Relaxation rate of a birth–death process with saturable gain

A count n = 0, 1, 2, … rises by one at rate b(n) = 0.2n(n − 1) + 16(n + 1)/(n + 4) (pairwise autocatalysis + saturable gain) and falls by one at rate d(n) = 0.1n(n − 1)(n − 2) + 0.2n(n + 4) (three-body loss + recombination with an excess partner). Bound the generator's gap Δ, with no cut-off on n.

Bounds are rounded outwards (lower ones down, upper ones up), and the constant B in Hardy's inequality is rounded up. Percentages come from the printed bounds.

For any observable f, the differences f(n+1) − f(n) decay under a tridiagonal matrix whose row n is −d(n), a(n) = b(n) + d(n+1), −b(n+1). Constants drop out, so its lowest level is Δ. A positive trial vector with successive ratios v(n) gives Chen's Barta-type bound Δ ≥ inf κ(n), κ = a(n) − d(n)/v(n−1) − b(n+1)v(n).
With v = 1, κ = (3n⁴ + 24n³ + 43n² + 30n − 280)/[10(n + 4)(n + 5)], and runs −1.4, −0.6, 16/35, 68/35, 59/15, 97/15, …. Its least value is at n = 0, and gives no bound.

From π(n+1)/π(n) = b(n)/d(n+1), the equilibrium π runs 0.011, 0.043, 0.114, 0.200, 0.235, 0.194, 0.118, 0.056, 0.021, 0.0067, …, with median 4. Hardy's inequality gives Δ ≥ 1/(4B), where B is the largest product of a tail's probability and the resistance Σ1/(πb) between it and the median. From the unrounded π, the largest on each side are 0.01069 × 28.57 for n ≤ 0 and 0.2047 × 0.6956 for n ≥ 6. So Δ ≥ 1/(4 × 0.306) ≥ 0.816.

To force κ ≥ x, take p(n) = b(n+1)v(n) from the pivots p(n) = a(n) − x − b(n)d(n)/p(n−1):
n | b | d | a | p at x = 2.55, rounded down | at 2.57, up
0 | 4 | 0 | 5 | 2.45 | 2.43
1 | 6.4 | 1 | 8.8 | 3.63 | 3.6
2 | 8.4 | 2.4 | 13.2 | 5.09 | 5.03
3 | 362/35 | 4.8 | 134/7 | 6.83 | 6.71
4 | 12.4 | 8.8 | 27.4 | 8.87 | 8.57
5 | 44/3 | 15 | 116/3 | 11.3 | 10.5
6 | 17.2 | 24 | 53.6 | 14.5 | 11.8
7 | 1102/55 | 36.4 | 4006/55 | 19.9 | 8.46
8 | 23.2 | 52.8 | 97 | 32.8 | −50.3
9 | 1736/65 | 73.8 | 8236/65 | – | –
As p(8) ≥ b(9), continue with v = 1. Then κ(9 + j) − 2.55 ≥ (6j⁴ + 264j³ + 4247j² + 29391j + 72022)/[20(j + 13)(j + 14)] ≥ 0, so Δ ≥ 2.55. The pivot −50.3 shows that a finite block has a level at or below 2.57, so Δ ≤ 2.57.

The same two tests, with x optimized:
pivots kept | tail v | Δ ≥ | Δ ≤ | width over the best upper bound | seconds
2 | 1 | none | 3.74 | – | 0.1
4 | 1 | 1.09 | 2.93 | 72% | 0.1
6 | 1 | 2.38 | 2.651 | 11% | 0.1
7 | 1 | 2.517 | 2.596 | 3.1% | 0.1
9 | 1 | 2.5575 | 2.5631 | 0.22% | 0.1
11 | 1 | 2.55954 | 2.55979 | 0.0098% | 0.1
13 | 1 | 2.55961 | 2.55963 | <0.001% | 0.1

So 2.55961 ≤ Δ ≤ 2.55963, a width of under 0.001% of the upper bound. Hardy reaches 32% of that bound. The test function n has ⟨b⟩/Var n ≈ 12.99/2.963, about 1.71 times that bound (uncertified).